A spin glass with unequal bonds on the honeycomb lattice, repeating every 18 sites

The infinite honeycomb lattice consists of the integer points (x, y) with x − y not divisible by 3, with metric R² = x² + xy + y². Spins σ = ±1 have H = −Σ J σσ′, with bonds on the pairs at R² = 1. The couplings have periods (3,3) and (−3,6). A cell's sites are a (1,0), b (0,1), c (2,1), d (0,2), e (1,2), f (3,2), g (−1,3), h (1,3), i (2,3), j (−1,4), k (0,4), l (2,4), m (−2,5), n (0,5), o (1,5), p (−1,6), q (1,6), r (0,7). Two letters name a bond, which may cross into the next cell. Unless listed, J = 1.

Sample 1: J = −1 on ab, ap, fm, gq, hi; J = −2 on bl, ce; J = 2 on de, dg, hk, il, oq, qr; J = −3 on eh; J = 3 on cp, cr, jk, no, np.
Sample 2: J = −1 on bd, dg, fi, fr, hi, oq; J = −2 on ap, ce; J = 2 on hk, no; J = −3 on de, jk; J = 3 on ab, fm, gj, il.
Sample 3: J = −1 on cp, qr; J = −2 on ce; J = 2 on bl, fi, gj, gq, lo, no, oq; J = −3 on am, bd; J = 3 on ab, ap, dg, fm, hk, il, kn.

Bound each sample's ground-state energy per cell, E₀, over all configurations of the infinite lattice.

Per cell, E = −S + 2W, where S is the sum of the strengths |J|, and W is that sum over the broken (positive) terms. A loop with a negative product of J is frustrated: it must break a bond. If such loops are weighted so that those through each term add to at most its strength, their total weight is at most W. Those tried here repeat no letter, and loops must close in the infinite lattice.

Sample 1 has S = 47. Its shortest candidates have 6 terms (abdecp, ablifm, amjknp, cehifr, dehkjg, hilonk), and the best weights give W ≥ 7/2. Breaking gj in every cell and ab, ap, fi, hi, kn in 1/2 of the cells would pay for these, but gives dehkjmfrqg no break. Allowing up to 10 terms (18 candidates) gives 4.
The certificate puts weight 1 on dehkjg; 1/2 on amjknp, abdecp, ablifm, cehifr, hilonk, dehkjmfrqg. So E₀ ≥ −47 + 2·4 = −39.
Setting σ = +1 only on b, d, e, g breaks ap, fm, gj, hi, so W = 4 and E₀ = −39. The shortest loops proved 88% of W. A ground state can break terms with spare strength only at zero density, and here these are bd, bl, ce, cp, cr, dg, eh, gq, il, jk, lo, no, np, oq, qr.

Sample 2 has S = 43. Its shortest candidates have 6 terms (ablifm, bdgqol, cpnoqr, dehkjg, fmjgqr, hilonk), and the best weights give W ≥ 4.
The certificate puts weight 1 on ablifm, dehkjg, fmjgqr, hilonk. So E₀ ≥ −43 + 2·4 = −35.
Setting σ = −1 only on c, d, i, k, l, n, o, p, r breaks bl, hk, qr, so W = 4 and E₀ = −35. Strength is spare on ab, ap, bd, ce, cp, cr, de, fm, gj, il, jk, no, np, oq.

Sample 3 has S = 53. Its shortest candidates have 6 terms (abdecp, ablifm, amjknp, bdgqol, cehifr, fmjgqr), and the best weights give W ≥ 5.
The certificate puts weight 1 on amjknp, abdecp, ablifm, bdgqol, cehifr. So E₀ ≥ −53 + 2·5 = −43.
Setting σ = −1 only on a, b, c, p, r breaks bl, cp, fr, np, so W = 5 and E₀ = −43. Strength is spare on ab, am, ap, bd, dg, fm, gj, gq, hk, il, kn, lo, no, oq, qr.

All this took 0.1 s.